# A lower bound from local energies: one C–N π bond and one Si–N σ bond of the molecule C=N[SiH2]C with its H5–C1–N–Si dihedral at 180°

The molecule C₂H₇NSi (SMILES C=N[SiH2]C, with its heavy atoms numbered from the left), with its H5–C1–N–Si dihedral at 180°. Bond lengths in Å: C1–N 1.25; N–Si 1.72. We keep 4 electrons in 4 atom-centred combinations of RHF/6-31G* orbitals, and freeze the other 36. They are 1 = sp(N→Si), 2 = sp(Si→N), 3 = p(C1), 4 = p(N). Only the Coulomb integrals (pp|qq) and the larger exchange integrals (pq|pq) are kept, and the mean field of the others is included in h. Off-diagonal elements of h that are smaller than 30 millihartree are dropped.

H = Σ h_pq E_pq + ½ Σ (pq|rs) (E_pq E_rs − δ_qr E_ps), where E_pq = a†_p↑ a_q↑ + a†_p↓ a_q↓. It is defined by these rounded integrals, in units of 10 millihartree, with h_pq = h_qp and (pq|rs) = (qp|rs) = (rs|pq). Any others are zero.
h11 = −229, h22 = −117, h33 = −131, h44 = −198, h12 = −34, h34 = −17
(11|11) = 86, (11|22) = 40, (11|33) = 32, (11|44) = 67, (22|22) = 43, (22|33) = 21, (22|44) = 33, (33|33) = 60, (33|44) = 36, (44|44) = 71
(14|14) = 7

Proved bounds are rounded outwards, and the gaps between them come from the printed numbers. Means, estimates and other approximate numbers below are rounded one at a time, so a list of them can miss its exact total in the last digit, and one that shows as zero may just be small. The bounds and gains that are used to compare choices come from unrounded coefficients, so a proof with rounded ones can differ from them. Choices that are combined are tuned again together, so their gains do not simply add.

The aim is to bound the lowest energy E with two up and two down electrons from below, using only a guess at the sizes of the ground state's amplitudes.

## A trial state

For an upper bound use a Gutzwiller state ψ. Start from the determinant with these molecular orbitals, given as unnormalized combinations of orbitals 1 to 4:
two electrons in each of (20, 11, 0, 0) and (0, 0, 17, 20)
Expand it in occupations of the original orbitals, and multiply each term by g_p for every doubly occupied p, with g = (0.85, 0.85, 0.65, 0.65).
Let z1 be the number of electrons in orbital 1 minus one, m1 its up electrons minus its down electrons, and so on. Summing exactly over the determinants of ψ gives, after rounding,
⟨z⟩ ≈ (0.47, −0.47, −0.10, 0.10)
⟨z²⟩ ≈ (0.57, 0.57, 0.31, 0.31)
The off-diagonal elements of h contribute −90.41 to its energy and the rest of H −450.48, both rounded up, so E ≤ −540.89.

## One square for each pair of determinants

Choose any positive number u_I for each determinant I. If H connects I and J by the element t, take the vector v = u_J |I⟩ ± u_I |J⟩, with the sign of t. The nonnegative operator |t| v v†/(u_I u_J) has that same element, and has |t| u_J/u_I and |t| u_I/u_J on its diagonal. Subtracting one of these for every such pair leaves a diagonal operator, with the values
e_I = H_II − Σ_J |H_IJ| u_J/u_I, summed over J ≠ I.
So E is at least the lowest of these local energies, which is Barta's inequality. The off-diagonal elements of H are the h_pq, for an electron that moves between p and q, and the exchange integrals (pq|pq), for two opposite spins that change places or a pair that moves. Measure the local energies from −474, the lowest H_II, and write a determinant by what each orbital holds.

Taking every u = 1 gives Gershgorin's bound.

The lowest local energies are those of these determinants, and of any with the same sum:
|20↑↓⟩: 0 − 2·34 − 2·17 = −102
|↑↓↓↑⟩: 21 − 2·34 − 2·17 = −81
|2020⟩: 28 − 2·34 − 2·17 − 7 = −81
So E ≥ −474 − 102 = −576. The mean local energy, weighted by u², is about −18.61.
That mean is the energy of u itself when the signs are ignored, so no choice of u can give a bound above it.

## Improving the guess

Raising u for a determinant raises its own local energy and lowers its neighbours'. So u should grow where the local energy is lowest. Take u to be a product of factors g^f, like a Jastrow factor, where each f is a simple function of the occupations. These are the families to try:
- each orbital's charge: z1, z2, z3, z4
- Gutzwiller factors: z1², z2², z3², z4²
- spins across the strong hops: m1 m2, m3 m4
- charges across the strong hops: z1 z2, z3 z4
- both ends of a strong hop charged: z1² z2², z3² z4²
- other pairs of charges: z1 z3, z1 z4, z2 z3, z2 z4
- other coupled spins: m1 m4
A family is promising if it accounts for much of the variation in the local energy. So each round shows the share of its variance, weighted by u², that a least-squares fit gains from the family. But the bound depends only on the lowest local energies, so a family helps only if it tells those determinants from their neighbours. The last column is the lowest local energy with that family added, when all the g are tuned to make it highest (computed, not proved). We take the best by that column, for up to four rounds. After each choice we tune the g with a preference for values near 1, round them, and then adjust them in steps of 0.01 to raise the bound. That preference, as well as the rounding, can leave the bound below the value in the table.

## Round 1

| family | share of the variance | lowest local energy |
| --- | --- | --- |
| each orbital's charge | 38% | −84.2 |
| Gutzwiller factors | 12% | −85.6 |
| spins across the strong hops | 34% | −85.6 |
| charges across the strong hops | 20% | −85.6 |
| both ends of a strong hop charged | 0% | −85.6 |
| other pairs of charges | 42% | −102.0 |
| other coupled spins | 3% | −102.0 |

Take each orbital's charge. Tuning, rounding and adjusting the g gives
u = 1.17^(z1) · 0.86^(z2)

The lowest local energies are those of these determinants, and of any with the same sum, where the ratios are shown rounded:
|20↑↓⟩: 0 − 68·0.735 − 34·1.000 ≈ −83.98
|↑↓↓↑⟩: 21 − 34·1.3605 − 34·1.0000 − 34·0.7350 ≈ −84.25
|↑↓↑↓⟩: 28 − 34·1.3605 − 41·1.0000 − 34·0.7350 ≈ −84.25
So E ≥ −474 − 84.25 = −558.25. The mean local energy, weighted by u², is about −26.89.

## Round 2

| family | share of the variance | lowest local energy |
| --- | --- | --- |
| Gutzwiller factors | 14% | −73.7 |
| spins across the strong hops | 45% | −73.7 |
| charges across the strong hops | 26% | −75.1 |
| both ends of a strong hop charged | 0% | −73.7 |
| other pairs of charges | 53% | −84.2 |
| other coupled spins | 4% | −84.2 |

Take Gutzwiller factors. Tuning, rounding and adjusting the g gives
u = 1.23^(z1) · 0.8^(z2) · 0.97^(z3) · 1.05^(z4) · 0.96^(z1²) · 0.96^(z2²) · 0.88^(z3²) · 0.87^(z4²)

The lowest local energies are those of these determinants, and of any with the same sum, where the ratios are shown rounded:
|20↑↓⟩: 0 − 68·0.70574 − 17·0.82874 − 17·0.70727 ≈ −74.10
|↑↓↑↓⟩: 28 − 34·1.4170 − 34·0.5994 − 17·0.8287 − 17·0.7073 − 7·1.0000 ≈ −73.67
|0202⟩: 90 − 68·1.66829 − 34·1.20665 − 7·1.37224 ≈ −74.08
So E ≥ −474 − 74.11 = −548.11. The mean local energy, weighted by u², is about −31.71.

## Round 3

| family | share of the variance | lowest local energy |
| --- | --- | --- |
| spins across the strong hops | 44% | −73.7 |
| charges across the strong hops | 44% | −72.4 |
| both ends of a strong hop charged | 18% | −73.7 |
| other pairs of charges | 48% | −68.7 |
| other coupled spins | 8% | −73.7 |

Take other pairs of charges. Tuning, rounding and adjusting the g gives
u = 1.32^(z1) · 0.76^(z2) · 0.89^(z3) · 1.11^(z4) · 0.92^(z1²) · 0.92^(z2²) · 0.82^(z3²) · 0.82^(z4²) · 1.56^(z1 z3) · 1.45^(z1 z4) · 1.46^(z2 z3) · 1.56^(z2 z4)

The lowest local energies are those of these determinants, and of any with the same sum, where the ratios are shown rounded:
|20↑↓⟩: 0 − 68·0.6802 − 17·0.7295 − 17·0.6198 ≈ −69.19
|↑↓↓↑⟩: 21 − 34·1.4701 − 34·0.4873 − 17·0.8386 − 17·0.5391 ≈ −68.97
|↑↓↑↓⟩: 28 − 34·1.4701 − 34·0.4873 − 17·0.8386 − 17·0.5391 − 7·1.0000 ≈ −68.97
So E ≥ −474 − 69.2 = −543.2. The mean local energy, weighted by u², is about −45.28.

## Round 4

| family | share of the variance | lowest local energy |
| --- | --- | --- |
| spins across the strong hops | 51% | −68.7 |
| charges across the strong hops | 0% | −68.7 |
| both ends of a strong hop charged | 1% | −68.7 |
| other coupled spins | 13% | −68.7 |

None of these beats the previous table's best by more than 2 millihartree, so stop.

## Where the slack is

The bound is about 2.31 below the upper bound. In ψ the squares account for 1.52 of that, and local energies above the lowest for 0.78. Rounding accounts for the remaining 0.01. A perfect u would give about −541.38 (computed, not proved), which is the lowest energy if every off-diagonal element of H is made negative. That is E itself, to these digits, so the fermions' signs cost nothing here.

## Result

So −543.20 ≤ E ≤ −540.89 is proved for this Hamiltonian. The window is 2.31 wide (about 23 millihartree). Diagonalizing in floating point gives E ≈ −541.38, which isn't part of the proof.